Critical couplings of the tail 1/r^(7/2) outside a hard core in two dimensions, from Birman–Schwinger traces

In the continuum in two dimensions, H = −∇² − g v(r) (ħ = 1, mass ½), with v(r) = 1/r^(7/2) outside a hard core at r = 1, where the wavefunction vanishes. Bound states with |m| = 1 appear at couplings g₁ < g₂ < …. Bound the first two from the sums Tₙ = Σⱼ gⱼ⁻ⁿ, then repeat for |m| = 2 and for |m| = 3.

Bounds are rounded outwards (lower ones down, upper ones up). Percentages come from the printed numbers.

At zero energy the decaying radial function is f/r, with f″ − f′/r = −g v f and f(∞) = 1. It fits the core when the Jost function D(g) = f(1) vanishes. In f = Σ(−g)ⁿfₙ, with f₀ = 1, the step from v fₙ to fₙ₊₁ turns r^(−p) into r^(2−p)/((p − 2)p). With D = Σ(−g)ⁿdₙ:

v f₀ = 1/r^(7/2)
f₁ = 4/(21r^(3/2))
d₁ = 4/21 ≈ 0.1904762
v f₁ = 4/(21r⁵)
f₂ = 4/(315r³)
d₂ = 4/315 ≈ 0.01269841
v f₂ = 4/(315r^(13/2))
f₃ = 16/(36855r^(9/2))
d₃ = 16/36855 ≈ 0.0004341338
v f₃ = 16/(36855r⁸)
f₄ = 1/(110565r⁶)
d₄ = 1/110565 ≈ 9.044453×10⁻⁶
d₅ = 4/31511025, d₆ = 4/3119591475

Decimals are shown rounded, and later steps use unrounded values. D is the determinant Π(1 − g/gⱼ) of a positive kernel, so T₁ = d₁, T₂ = d₁T₁ − 2d₂, and so on by Newton's identities:

T₂ = 16/441 − 8/315 = 8/735 ≈ 0.01088435
T₃ = 32/15435 − 16/6615 + 16/12285 = 64/66885 ≈ 0.0009568663
T₄ = 256/1404585 − 32/231525 + 64/773955 − 4/110565 = 212/2340975 ≈ 0.00009056056
T₅ ≈ 8.736158×10⁻⁶, T₆ ≈ 8.475054×10⁻⁷

Positivity means Tₙ^(−1/n) < g₁ < Tₙ₋₁/Tₙ. By Bonferroni's inequalities, the first zero of D cut off at order n is a lower bound for odd n and an upper one for even n. A validated node count gives 10.28167 < g₁ < 10.28168, and brackets give each printed bound's relative error, from the middle of that interval.

n | Tₙ^(−1/n) | Tₙ₋₁/Tₙ | zero at order n
1 | 5.2 (49%) | none | 5.2 (49%)
2 | 9.58 (6.8%) | 17.5 (70%) | none
3 | 10.14 (1.4%) | 11.4 (11%) | 8.9 (13%)
4 | 10.250 (0.31%) | 10.57 (2.8%) | 10.81 (5.1%)
5 | 10.2739 (0.076%) | 10.367 (0.83%) | 10.241 (0.40%)
6 | 10.2796 (0.020%) | 10.309 (0.27%) | 10.2850 (0.032%)

Four traces also define a 2×2 Ritz problem, (T₁ − gT₂)(T₃ − gT₄) = (T₂ − gT₃)², or g² − (195/2)g + 910 = 0. Its roots G₁ ≈ 10.4543 and G₂ ≈ 87.046 give g₁ ≤ 10.46, 1.6 times closer than T₃/T₄, and g₂ ≤ 87.1. Taking G₂⁻⁴ ≈ 1.74×10⁻⁸ out of T₄ raises that trace's bound from 10.25097 to g₁ ≥ 10.25146, which removes 1.6% of its error. Taking G₁⁻² ≈ 0.0091498 out of T₂ gives g₂ ≥ 24.0, which is 24% below the node count's g₂ ≈ 31.564.

For |m| = 2, the divisor is (p − 2)(p + 2):
v f₀ = 1/r^(7/2)
f₁ = 4/(33r^(3/2))
d₁ = 4/33 ≈ 0.1212121
v f₁ = 4/(33r⁵)
f₂ = 4/(693r³)
d₂ = 4/693 ≈ 0.005772006
v f₂ = 4/(693r^(13/2))
f₃ = 16/(106029r^(9/2))
d₃ = 16/106029 ≈ 0.0001509021
v f₃ = 16/(106029r⁸)
f₄ = 4/(1590435r⁶)
d₄ = 4/1590435 ≈ 2.515035×10⁻⁶
T₂ = 16/1089 − 8/693 = 8/2541 ≈ 0.003148367
T₃ = 32/83853 − 16/22869 + 16/35343 = 64/475167 ≈ 0.0001346895
T₄ = 256/15680511 − 32/1760913 + 64/3498957 − 16/1590435 = 1168/182939295 ≈ 6.384632×10⁻⁶
Then g² − (357/2)g + 6545/2 = 0, so 19.89 ≤ g₁ ≤ 20.75 and, from T₃, 35.3 ≤ g₂ ≤ 158.

For |m| = 3, the divisor is (p − 2)(p + 4):
v f₀ = 1/r^(7/2)
f₁ = 4/(45r^(3/2))
d₁ = 4/45 ≈ 0.08888889
v f₁ = 4/(45r⁵)
f₂ = 4/(1215r³)
d₂ = 4/1215 ≈ 0.003292181
v f₂ = 4/(1215r^(13/2))
f₃ = 16/(229635r^(9/2))
d₃ = 16/229635 ≈ 0.00006967579
v f₃ = 16/(229635r⁸)
f₄ = 2/(2066715r⁶)
d₄ = 2/2066715 ≈ 9.677193×10⁻⁷
T₂ = 16/2025 − 8/1215 = 8/6075 ≈ 0.001316872
T₃ = 32/273375 − 16/54675 + 16/76545 = 64/1913625 ≈ 0.00003344438
T₄ = 256/86113125 − 32/7381125 + 64/10333575 − 8/2066715 = 248/258339375 ≈ 9.599775×10⁻⁷
Then g² − (567/2)g + 8505 = 0, so 31.94 ≤ g₁ ≤ 34.2 and, from T₃, 49.5 ≤ g₂ ≤ 250.

In these two cases node counts give g₁ ≈ 20.049 and 32.390, and g₂ ≈ 48.841 and 68.866, so g₂/g₁ goes from 3.07 to 2.44 and 2.13. Bargmann's 1/T₁ now falls short of g₁ by 59% and 65%, and T₂^(−1/2) by 11% and 15%. These intervals don't order the second |m| = 1 level and the first |m| = 3 level, which the node count puts at g ≈ 31.564 and 32.390.